Dicke model of 5 qubits with a diamagnetic term and a direct dipole coupling

N = 5 qubits with Pauli matrices X, Y, Z couple to an untruncated mode through q = a + a† and y = ΣXᵢ/√N. In units of a's quantum,
H = a†a + 0.125ΣZᵢ + 0.1q² + 0.3qy + 0.5y².
Enclose the ground energy E over all spin sectors, and ⟨q²⟩.

Bounds are rounded outwards (lower ones down, upper ones up), and product states' energies are rounded up. Gaps come from the printed numbers.

With |A|² = A†A, a†a = |a − a†|²/4 + q²/4 − 1/2, so the commuting coordinates x = (q, y) have the potential xᵀKx/4, with K = [1.4, 0.6; 0.6, 2]. The qubits' splitting is Δ = 0.25. If their total spin were an oscillator (Holstein–Primakoff), the squared frequencies would be the eigenvalues of diag(1, 0.25)(K + diag(0, 0.25)), so z² − 1.9625z + 0.6975 = 0 and z ≈ 0.466, 1.50. The unrounded roots estimate E as (Σ√z − 1.25)/2 − 0.625 ≈ −0.297. A product state with ⟨X⟩ = 0, and each mode in its best Gaussian state, gives E ≤ −0.033. Ritz's method on 486 permutation-symmetric states about it gives E ≤ −0.297, a gain of C ≈ 0.264.

From below, subtract |A|²/4 for one operator A on each mode and each qubit, as if the ground state were a Gaussian in x.
For a: A = (a − a†) + 1.17q + 0.35y. Its commutator leaves (1.17 − 1)/2 = 0.085.
For a qubit: A = −icY + 0.34(X − y/√5) + (0.14q + 1.41y)/√5. Its own X has the weight 0.34 + (1.41 − 0.34)/5 = 0.554, so c = 0.25/0.554 ≈ 0.45126 makes the commutator supply 0.125Z. In the sum over the group, Σ(X − y/√N)² = N − y² and its cross terms cancel, so the group costs 5(c² + 0.34²)/4 ≤ 0.4.
Let W's rows be the linear forms in x that end each A. What is left of K is
K + diag(0, 0.34²) − WᵀW = [0.0115, −0.0069; −0.0069, 0.005].
That is positive semidefinite, with the nonzero pivots 0.012, 8.6e-4, so E ≥ 0.085 − 0.4 = −0.315.

With more digits, and with parts of W left out:
restriction | lower bound | gap/C | time
no x in the mode's A (adiabatic) | −0.891 | 2.3 | 10 ms
W diagonal | −0.462 | 0.63 | 10 ms
no q in the qubits' A | −0.317 | 0.076 | 10 ms
no y in the mode's A | −0.336 | 0.15 | 10 ms
no restriction | −0.311 | 0.053 | 10 ms
The oscillator estimate lies inside the enclosure.

Re-optimized squares give H + 0.05q² ≥ −0.269 and H − 0.05q² ≥ −0.357. Subtracting E ≤ −0.297 and dividing shows 0.56 ≤ ⟨q²⟩ ≤ 1.2 in the ground state, where a's vacuum has 1.

With one thing changed, and C taken afresh in each row:
change | product state's energy (⟨X⟩ = 0) | oscillator estimate | E | gap/C
mode–qubit couplings × 0.25 | −0.033 | −0.284 | [−0.300, −0.284] | 0.064
× 0.5 | −0.033 | −0.287 | [−0.302, −0.286] | 0.063
× 0.75 | −0.033 | −0.291 | [−0.306, −0.291] | 0.058
× 1.5 | −0.033 | −0.316 | [−0.328, −0.315] | 0.046
× 2 | −0.0333 | −0.3458 | [−0.3551, −0.3462] | 0.028
each N × 4 | −1.9083 | −2.1720 | [−2.1748, −2.1720] | 0.011
each N × 20 | −11.90839 | −12.17200 | [−12.17252, −12.17199] | 0.0020